Anticommutation bounds for Ising bonds with mixed axes in a field on a ring of 4 linked triangles

With Pauli matrices X, Y, Z on 12 sites, H is the sum of
3XᵢXⱼ on i–j = 2–3, 4–5, 5–6, 7–8, 8–9, 10–11
3ZᵢZⱼ on i–j = 1–2, 1–3, 1–12, 3–4, 4–6, 6–7, 7–9, 9–10, 10–12, 11–12
−2Zᵢ on every site
Bound its lowest eigenvalue E₀.

Bounds, including those on the stars' eigenvalues, are rounded outwards (lower ones down, upper ones up). Percentages come from the printed bounds.

The 28 terms alone give E₀ ≥ −16×3 − 12×2 = −72. If strings P anticommute in pairs, (Σ cP)² = Σ c². Split H into such groups, and add up their minima:
  3X₂X₃ + 3Z₁Z₂ ≥ −√18
  3X₄X₅ + 3Z₃Z₄ ≥ −√18
  3X₅X₆ + 3Z₄Z₆ ≥ −√18
  3X₇X₈ + 3Z₇Z₉ ≥ −√18
  3X₈X₉ + 3Z₉Z₁₀ ≥ −√18
  3X₁₀X₁₁ + 3Z₁₀Z₁₂ ≥ −√18
  the 16 terms left, one by one, ≥ −36
So E₀ ≥ −6×√18 − 4×3 − 12×2 ≥ −61.456.

Halving some terms between two groups does better:
  1.5X₂X₃ + 3Z₁Z₂ ≥ −√11.25
  1.5X₂X₃ + 3Z₁Z₃ ≥ −√11.25
  1.5X₄X₅ + 3Z₃Z₄ ≥ −√11.25
  1.5X₄X₅ − 2Z₄ ≥ −2.5
  1.5X₅X₆ + 3Z₄Z₆ ≥ −√11.25
  1.5X₅X₆ + 3Z₆Z₇ ≥ −√11.25
  1.5X₇X₈ + 3Z₇Z₉ ≥ −√11.25
  1.5X₇X₈ − 2Z₈ ≥ −2.5
  1.5X₈X₉ + 3Z₉Z₁₀ ≥ −√11.25
  1.5X₈X₉ − 2Z₉ ≥ −2.5
  1.5X₁₀X₁₁ + 3Z₁₀Z₁₂ ≥ −√11.25
  1.5X₁₀X₁₁ + 3Z₁₁Z₁₂ ≥ −√11.25
  the 10 terms left, one by one, ≥ −21
So E₀ ≥ −9×√11.25 − 3×2.5 − 3 − 9×2 ≥ −58.687.

Or split H into stars, each with the field on a site and half of each of its bonds. Their lowest eigenvalues are at least −6.5 for {1,12}, −3.808 for {2,11}, −5.221 for {3,4,6,7,9,10} and −3.606 for {5,8}, so E₀ ≥ −59.154.

From above, take a stabilizer state with Z₂ = Z₃ = Z₅ = Z₆ = Z₈ = Z₉ = Z₁₂ = +1 and Z₁Z₂ = Z₃Z₄ = Z₆Z₇ = Z₉Z₁₀ = Z₁₁Z₁₂ = −1. Then Z₁Z₃ = Z₁Z₂·Z₂·Z₃ = −1, Z₁Z₁₂ = Z₁Z₂·Z₂·Z₁₂ = −1, Z₄Z₆ = Z₃Z₄·Z₃·Z₆ = −1, Z₇Z₉ = Z₆Z₇·Z₆·Z₉ = −1, Z₁₀Z₁₂ = Z₉Z₁₀·Z₉·Z₁₂ = −1, Z₁ = Z₁Z₂·Z₂ = −1 (frustrated), Z₄ = Z₃Z₄·Z₃ = −1 (frustrated), Z₇ = Z₆Z₇·Z₆ = −1 (frustrated), Z₁₀ = Z₉Z₁₀·Z₉ = −1 (frustrated) and Z₁₁ = Z₁₁Z₁₂·Z₁₂ = −1 (frustrated). The other 6 terms average 0, as each anticommutes with one of these (X₂X₃ with Z₂, X₄X₅ with Z₅, X₅X₆ with Z₅, X₇X₈ with Z₈, X₈X₉ with Z₈, X₁₀X₁₁ with Z₉Z₁₀). So E₀ ≤ −10×3 − 7×2 + 5×2 = −34.

A Lanczos vector on 4096 states certifies E₀ ≤ −37.70007. Relative to that upper bound, the groups are 56% off, the stars 57% and the stabilizer state 9.8%. A moment bound minimizes ⟨H⟩ requiring only ⟨O†O⟩ ≥ 0, for O in the span of 1 and:
  the 36 single Paulis (50 moments after symmetry): E₀ ≥ −50.398, 34% off
  the 28 terms, knowing only which anticommute (Lovász): E₀ ≥ −57.428, 52% off
  the terms, with their true products (170 moments): E₀ ≥ −40.151, 6.5% off
  + all strings on a site or bond (450 moments, 0.2 s): E₀ ≥ −37.821, 0.32% off
  + products of touching terms (690 moments, 0.4 s): E₀ ≥ −37.726, 0.069% off
  + products of any two terms (4009 moments, 50 s): E₀ ≥ −37.7001, <0.001% off

Uncertified means of each type of term:
term | Lovász | last relaxation | a ground state
XX | −0.366 | −0.419 | −0.418
ZZ | −0.940 | −0.868 | −0.868
Z | 0.943 | 0.172 | 0.172